Sum-rule bounds on the polarizability of HCO⁻

HCO⁻ lies in the yz plane, with z pointing from C to O and H on the +y side. It has C–H = 1.35 Å, C–O = 1.22 Å and ∠HCO = 109°. Ĥ is the Coulomb Hamiltonian of 8 electrons (8 more are frozen) in 8 orbitals: 5a′² 6a′² 1a″² 7a′² of Hartree–Fock (RHF) in aug-cc-pVDZ, and the 4 virtual combinations spanning their coupled response to an electric field along y. Its rounded integrals define a finite-basis problem, not the continuum one. Energies are in Eh, with totals counted from E(RHF) = −113.235 Eh. The Fock levels are 5a′ −0.362 (54% on O), 6a′ −0.294, 1a″ −0.284 (72% on O), 7a′ −0.045 (44% on C), v₁ 0.210, v₂ 0.382, v₃ 0.592 and v₄ 0.593. Percentages are uncertified weights of orbitals on atoms and, below, of vectors in excitations i → a of the RHF determinant (only the largest are listed).

ψ is the lowest of 924 ¹A′ states (in Cs). An excited state n, at ω above it, has strength s = |⟨n|Y|ψ⟩|², where Y sums the electrons' coordinates. Bound α_yy = 2Σs/ω in atomic units, from the sums m_k = Σsωᵏ, which are expectation values in ψ, and a sharp floor under ω. Bounds are rounded outwards. Widths are taken from the printed bounds; other table entries, intermediate steps and diagnostics use unrounded values.

Y takes ψ into 923 excited ¹A′ states, as 59% 7a′ → v₁, 11% 5a′ → v₄ and 7.1% 6a′ → v₄. The lowest (93% 7a′ → v₁) has ω ≥ Δ = 0.082. Both ψ and Δ come from an untimed diagonalization, and are then verified. The sums are m₀ = 6.59156, m₁ = 1.72506, m₂ = 0.910309 and m₃ = 0.619182. Putting every ω at Δ gives Unsöld's α_yy ≤ 2m₀/Δ = 13.183/0.082 ≈ 161. The mean is a₁ = m₁/m₀ = 0.26171, so by convexity α_yy ≥ 13.183/0.26171 ≈ 50.3. With the variance b₁² = m₂/m₀ − a₁² ≈ 0.069612, the worst case is a 2×2 matrix with elements a₁, b₁ and a* that has one level at Δ. That needs a* = 0.082 + 0.069612/(0.26171 − 0.082) ≈ 0.4694, so α_yy ≤ 13.183/(0.26171 − 0.069612/0.4694) ≈ 116.3. From m₃ the true element is a₂ ≈ 0.5685, and 13.183/(0.26171 − 0.069612/0.5685) ≈ 94.6 is a lower bound again. In general the sums through m_2k fix k Lanczos steps, and α_yy = 2m₀/(a₁ − b₁²/(a₂ − b₂²/…)). As the derivatives of 1/ω alternate in sign, this is too low when cut off after a_k (Gauss), and too high when closed by the a* that puts a pole at Δ (Radau):
k | a_k | b_k | a* | α_yy ≥ | ≤ | width/middle
1 | 0.2617 | 0.2638 | 0.4694 | 50.3 | 116.3 | 79%
2 | 0.5685 | 0.2821 | 0.8847 | 94.6 | 113.5 | 18%
3 | 1.178 | 0.4849 | 0.8828 | 107.3 | 112.7 | 4.9%
4 | 1.410 | 0.8020 | 1.302 | 110.2 | 112.4 | 2.0%
5 | 1.685 | 0.7505 | 1.552 | 111.63 | 112.31 | 0.61%
6 | 2.408 | 1.111 | 1.524 | 112.00 | 112.28 | 0.25%
7 | 2.368 | 1.098 | 1.512 | 112.14 | 112.27 | 0.12%
8 | 3.195 | 1.556 | 1.520 | 112.179 | 112.249 | 0.062%
9 | 2.839 | 1.610 | 2.047 | 112.200 | 112.243 | 0.038%

The 9 steps take 8 ms. At k = 2, Gauss puts the rounded strengths 4.952 at 0.110 and 1.639 at 0.720, and Radau 4.333 at 0.082, 2.049 at 0.559 and 0.209 at 1.074. The uncertified spectrum's main lines are 4.24 at 0.082 (93% 7a′ → v₁), 0.451 at 0.381 (70% 7a′ → v₄) and 0.432 at 0.639 (25% 7a′² → v₂ v₄). Radau's pole at Δ gives 93% of its bound, and the real level 92% of α_yy. The upper side has 6.3% of the unrounded slack. The oscillator strengths sum to 2m₁ = 3.45, against 8 active electrons.

For comparison, coupled Hartree–Fock with all electrons and all of aug-cc-pVDZ gives α_yy = 77.6 (uncertified). At a frequency ν < 0.082, 2/ω becomes 1/(ω − ν) + 1/(ω + ν). At k = 9, the ν² coefficient of α_yy lies in [15354, 15403], and α_yy(ν) in:
ν | k = 1 | k = 2 | k = 9
0.025 | [50.8, 127.6] | [99.5, 124.3] | [122.772, 122.853]
0.049 | [52.2, 177.3] | [117, 173] | [169.33, 169.70]
0.074 | [54.7, 598.3] | [169, 578] | [555, 566]